Certifying the spin gap of a 10-site piece of the triangular lattice in the attractive Hubbard model

The sites, with one orbital each, lie on a triangular grid:

 1   2
   3   4   5   6
         7   8
   9  10

The 14 nearest-neighbour bonds are 1–2–3–4–5–6, 7–8, 9–10, 1–3, 2–4, 4–7, 5–7, 5–8, 6–8 and 7–10. The Hamiltonian is H = −t Σ hᵢⱼ + U Σ nᵢ↑nᵢ↓, where hᵢⱼ = Σσ (c†ᵢσ cⱼσ + h.c.) hops along a bond. Here t = 1 and U = −2, so energies are in units of t.

For eight electrons in this finite lattice model, E(S) is the lowest energy with total spin S. Which spin lies lowest, and by how much?

Bounds are rounded outwards (lower ones down, upper ones up). Gaps and percentages come from the rounded numbers.

The one-electron levels are −3.237, −2.293, −1.213, −0.413, 0.290, 1 (three times), 1.756 and 2.110, so eight free electrons close a shell below a gap of 0.703. Site by site, the frontier orbitals are (0.43, 0.09, 0.09, −0.48, −0.07, 0.49, −0.31, 0.27, 0.37, 0.15) at −0.413 and (0.44, −0.06, −0.06, −0.36, −0.21, −0.32, 0.44, 0.30, −0.48, 0.14) at 0.290. Lieb's theorem for attraction gives a singlet ground state, but not the size of the gap. The table has the first four of the five possible spins.

S | multiplets | free electrons | E(S) ≤ (Lanczos vector)
0 | 13,860 | −14.31 | −18.253
1 | 20,790 | −13.61 | −17.065
2 | 8,250 | −11.40 | −14.131
3 | 1,155 | −8.10 | −9.621

The trial states suggest Δ = E(1) − E(0) ≈ 1.188, but a positive lower bound on Δ needs a lower bound on E(1) above −18.253. We minimize ⟨H⟩ over moments for which ⟨A†B⟩ is a positive semidefinite matrix, and verify the dual solution in interval arithmetic. The sector enters as ⟨A†Z⟩ = 0 for Z = Σnᵢ − 8 and the total Sᶻ − S and S⁺, which annihilate a multiplet's top state. Moments are averaged over the symmetry (2↔3). Rung 0 draws A and B from 1, cᵢσ, nᵢ, nᵢ↑nᵢ↓, cᵢ↑cᵢ↓ and the spins Sᵢ, and each later rung adds a family, all together with adjoints, spin-rotated images and i ↔ j.

rung | added | moments | seconds | E(0) ≥ | E(1) ≥ | Δ ≥ | Δ ≤
0 | – | 276 and 505 | 0.2 | −22.313 | −19.610 | −1.357 | 5.248
1 | nᵢ↓cᵢ↑ on the 10 sites | 386 and 725 | 0.3 | −18.609 | −17.455 | 0.798 | 1.544
2 | c†ⱼ↓cᵢ↑cᵢ↓ on the 14 bonds | 928 and 1807 | 2.7 | −18.559 | −17.268 | 0.985 | 1.494
3 | nᵢcⱼ↑ on the 14 bonds | 1762 and 3457 | 14 | −18.377 | −17.156 | 1.097 | 1.312

Rung 1 is the first to prove Δ > 0, and the last bracket is 18% as wide as the expected gap. For the other spins, rung 0 without the condition on S⁺ gives E(S) ≥ −15.397 for all S ≥ 2. So the ground state is a singlet, and these bounds put every other spin at least 1.097 higher. The differences of each rung's two lower bounds, 1.154, 1.291 and 1.221 from rung 1 on, are only estimates. At rung 2, a rotation-invariant mixture with only ⟨S²⟩ ≥ 2 has 928 moments and gives E(1) ≥ −18.559, a loss of 1.291. Keeping Sᶻ = 1 but dropping the condition on S⁺ gives −17.268, with no loss at these digits.

Some uncertified moments at rung 3, beside the symmetry-averaged trial states', are:

moment | S = 0, optimum | S = 0, trial | S = 1, optimum | S = 1, trial
⟨Sᶻ₁⟩ | 0.000 | 0.000 | 0.141 | 0.147
⟨Sᶻ₂⟩ | 0.000 | 0.000 | 0.031 | 0.027
⟨Sᶻ₄⟩ | 0.000 | 0.000 | 0.152 | 0.161
⟨Sᶻ₅⟩ | 0.000 | 0.000 | 0.057 | 0.052
⟨Sᶻ₆⟩ | 0.000 | 0.000 | 0.141 | 0.143
⟨Sᶻ₇⟩ | 0.000 | 0.000 | 0.133 | 0.141
⟨Sᶻ₈⟩ | 0.000 | 0.000 | 0.092 | 0.090
⟨Sᶻ₉⟩ | 0.000 | 0.000 | 0.139 | 0.139
⟨h₁₂⟩ | 1.082 | 1.110 | 0.999 | 1.004
⟨h₂₃⟩ | 1.187 | 1.194 | 1.165 | 1.177
⟨h₂₄⟩ | 0.741 | 0.703 | 0.819 | 0.818
⟨h₄₅⟩ | 0.694 | 0.697 | 0.809 | 0.809
⟨h₄₇⟩ | 1.084 | 1.156 | 0.649 | 0.628
⟨h₅₆⟩ | 0.865 | 0.839 | 0.976 | 0.990
⟨h₅₇⟩ | 0.894 | 0.916 | 0.714 | 0.708
⟨h₅₈⟩ | 1.018 | 1.010 | 0.922 | 0.933
electrons per orbital at −1.213 | 1.919 | 1.917 | 1.897 | 1.928
electrons per orbital at −0.413 | 1.754 | 1.835 | 1.028 | 1.006
electrons per orbital at 0.290 | 0.216 | 0.129 | 0.958 | 0.988
electrons per orbital at 1.000 | 0.044 | 0.044 | 0.051 | 0.035

For other values of U the first rungs give these lower bounds on Δ.

U | E(0) ≤ | E(1) ≤ | difference | rung 1 | rung 2
−8 | −36.330 | −31.519 | 4.811 | 3.042 | 3.745
1 | −12.820 | −12.251 | 0.569 | 0.457 | 0.501
2 | −11.619 | −11.144 | 0.475 | 0.129 | 0.241
4 | −9.917 | −9.562 | 0.355 | −0.422 | −0.242
8 | −8.132 | −7.895 | 0.237 | −0.966 | −0.780
16 | −6.784 | −6.633 | 0.151 | −1.220 | −1.099